Shooting with a truncated series for a Coulomb-plus-quadratic potential in three dimensions

(a) A particle in three dimensions has H = −∇² + V with V = r²/20 − 6/r (ħ²/2m = 1). E₀ is its lowest energy. Enclose E₀ with a few terms of a Taylor series.
(b) As in (a), with V = r²/20 − 16/r.

(a) The ground state has no node, so work among radial states. Here ∇²ψ = ψ″ + 2ψ′/r, with weight r².

Solve (H − E)Pφ = 0 by a series P = Σcₙrⁿ with c₀ = 1, and cut it off, leaving (H − E)Pφ = Rφ. If P > 0 and R ≥ 0, Barta's inequality gives E₀ ≥ E. If R ≤ 0 up to a first zero of P, then Pφ cut off there is a trial state, and E₀ ≤ E.

With E = −9 and φ = e^(−3r), n(n + 1)cₙ = (6n − 6)cₙ₋₁ + (1/20)cₙ₋₄. So c₁ = 0/2 = 0 and c₂ = 0/6 = 0. Stopping there,
  P = 1 > 0
  R = r²/20 ≥ 0
so E₀ ≥ −9.

With E = −89/10 and φ = e^(−3r), n(n + 1)cₙ = (6n − 6)cₙ₋₁ − (1/10)cₙ₋₂ + (1/20)cₙ₋₄. So c₁ = 0/2 = 0 and c₂ = (−1/10)/6 = −1/60. Stopping there,
  P(10) = 1 − 5/3 < 0
  −R = r⁴/1200 − 31r²/600 + r/5 = (1/1200)r²(r − 5)² + (1/120)r(r − 87/20)² + 677r/16000 ≥ 0 up to r = 10
so E₀ ≤ −89/10 = −8.9.

So −9.000 ≤ E₀ ≤ −8.900, a gap of 1.1% of the kinetic energy (9.03). Numerically (uncertified) E₀ ≈ −8.9834. On the same scale the lower bound misses it by 0.18%, and the upper by 0.92%.

(b) With E = −64 and φ = e^(−8r), n(n + 1)cₙ = (16n − 16)cₙ₋₁ + (1/20)cₙ₋₄. So c₁ = 0/2 = 0 and c₂ = 0/6 = 0. Stopping there,
  P = 1 > 0
  R = r²/20 ≥ 0
so E₀ ≥ −64.

With E = −639/10 and φ = e^(−8r), n(n + 1)cₙ = (16n − 16)cₙ₋₁ − (1/10)cₙ₋₂ + (1/20)cₙ₋₄. So c₁ = 0/2 = 0 and c₂ = (−1/10)/6 = −1/60. Stopping there,
  P(10) = 1 − 5/3 < 0
  −R = r⁴/1200 − 31r²/600 + 8r/15 = r(r − 5)²(r/1200 + 1/120) + 13r²/1200 + 13r/40 ≥ 0 up to r = 10
so E₀ ≤ −639/10 = −63.9.

So −64.000 ≤ E₀ ≤ −63.900, a gap of 0.16% of the kinetic energy (64.0). Numerically (uncertified) E₀ ≈ −63.9977. On the same scale the lower bound misses it by 0.0036%, and the upper by 0.15%.